Density-matrix conditions for a triangular bipyramid in the Hubbard model

The five sites have one orbital each, and the nine bonds are 1–2–3–4, 1–3, 1–4, 1–5, 2–4, 2–5 and 3–5. The Hamiltonian is H = −t Σ hᵢⱼ + U Σ nᵢ↑nᵢ↓, where hᵢⱼ = Σσ (c†ᵢσ cⱼσ + h.c.) hops along a bond. Here t = 1 and U = 2, so energies are in units of t.

We bound E₀, the lowest energy of this finite lattice model with four electrons and any spin, by minimizing ⟨H⟩ under conditions that every two-electron density matrix obeys. The dual solutions are verified in interval arithmetic.

Bounds are rounded outwards (lower ones down, upper ones up). Gaps, gains and their percentages come from the printed numbers, and those marked ≤ are rounded up.

The one-electron levels are −3.646, 0, 1 (twice) and 1.646, so four free electrons close a shell below a gap of 1.000. The best determinant found, which breaks spin symmetry with |n↑ − n↓| up to 0.24, gives E₀ ≤ −5.3066 and a numerical eigenvector of spin 0 over 100 determinants gives E₀ ≤ −5.5496, a correlation energy of 0.2430.

Averaged over spin rotations and the 12 permutations of the sites that preserve H, the one- and two-electron density matrices have 39 distinct entries, which fix ⟨H⟩ and are tied by ⟨Σnᵢ⟩ = 4 and ⟨c†c(Σnᵢ − 4)⟩ = 0. Condition D asks for ⟨A†A⟩ ≥ 0 for every combination A of products cc, which gives blocks of 15 singlet and 10 triplet pairs. Alone, it lets all 6 electron pairs take the ground state of two electrons with the one-body terms divided by 3. That energy is at least −2.1687 for a singlet and −1.2153 for a triplet, so E₀ ≥ 6×(−2.1687) = −13.0122. This puts 3.87 electrons in one orbital.

Q does the same for c†c†, and G for c†c less a constant, with 25 charge and 25 spin operators. T1 and T2 ask for ⟨A†A + AA†⟩ ≥ 0 with A made of ccc or of c†cc, in which three-electron terms cancel; T2 has 125 spin-½ and 50 spin-3/2 operators. Symmetry splits the blocks further.

conditions | largest block | seconds | E₀ ≥ | gap/correlation energy
DQ | 8 | 0.03 | −5.797 | 102%
DG | 11 | 0.05 | −5.6097 | 25%
DQG | 11 | 0.08 | −5.5855 | 15%
DQG + T1 | 14 | 0.1 | −5.5685 | 7.8%
DQG + T2 terms within a bond | 24 | 0.1 | −5.5855 | 15%
DQG + T2 terms on any two sites | 27 | 0.1 | −5.5818 | 13%
DQG + T1 + T2 | 45 | 0.3 | −5.5517 | 0.86%

The optima found violate the missing conditions by these lowest eigenvalues, for A with a unit vector of coefficients over distinct products of spin orbitals.

optimum | Q (singlet, triplet) | G (charge, spin) | T1 (spin ½, 3/2) | T2 (spin ½, 3/2)
D | −0.95, −0.95 | −0.15, −3.9 | −0.97, −0.97 | −3.9, −3.9
DQ | imposed | −0.047, −0.066 | −0.031, −0.027 | −0.095, −0.11
DG | −0.027, ≥ 0 | imposed | −0.029, −0.0084 | −0.040, −0.010
DQG | imposed | imposed | −0.012, −0.0049 | −0.011, −0.0043
DQG + T1 | imposed | imposed | imposed | −0.0055, −0.0037

A most violated T2 operator at the DQG optimum has 2%, 70% and 28% of its weight on one, two and three sites. Of the 0.0338 that T1 and T2 gain together, T1 alone brings 50% and T2 within bonds 0%. Taking one block out of DQG lowers its unrounded bound by 0.201 for D's singlets, 0.118 for G's spin block, 0.024 for Q's singlets, 0.015 for G's charge block and 0.006 for D's triplets, and by under 0.001 for Q's triplets. Some of the uncertified optimal moments compare with the symmetry-averaged trial state's as follows.

moment | DQ | DQG | all five | trial state
⟨n₁⟩ | 0.635 | 0.563 | 0.526 | 0.519
⟨n₄⟩ | 1.048 | 1.155 | 1.211 | 1.221
⟨n₁↑n₁↓⟩ | 0.019 | 0.042 | 0.048 | 0.048
⟨n₄↑n₄↓⟩ | 0.152 | 0.237 | 0.276 | 0.283
⟨h₁₂⟩ | 0.825 | 0.949 | 1.013 | 1.024
⟨h₁₄⟩ | 0.674 | 0.656 | 0.651 | 0.650
⟨S₁·S₂⟩ | −0.153 | −0.111 | −0.114 | −0.115
⟨S₁·S₄⟩ | −0.110 | −0.066 | −0.047 | −0.044
natural occupation 1 | 1.945 | 1.973 | 1.986 | 1.987
natural occupation 2 | 1.555 | 1.739 | 1.859 | 1.881
natural occupation 3 | 0.222 | 0.110 | 0.117 | 0.117
natural occupation 4 | 0.222 | 0.089 | 0.019 | 0.008

As the electron number N varies, the first three rungs give these lower bounds.

N | best determinant | trial spin | E₀ ≤ | DQ | DG | DQG | last gap/correlation energy
2 | −6.87988 | 0 | −6.94213 | −6.94214 | −6.94214 | −6.94214 | ≤0.02%
3 | −6.597 | 1/2 | −6.683 | −6.837 | −6.710 | −6.709 | 30%
4 | −5.3066 | 0 | −5.5496 | −5.797 | −5.6097 | −5.5855 | 15%
5 | −3.863 | 1/2 | −4.114 | −4.490 | −4.311 | −4.264 | 60%
6 | −2.379 | 1 | −2.553 | −2.723 | −2.704 | −2.603 | 29%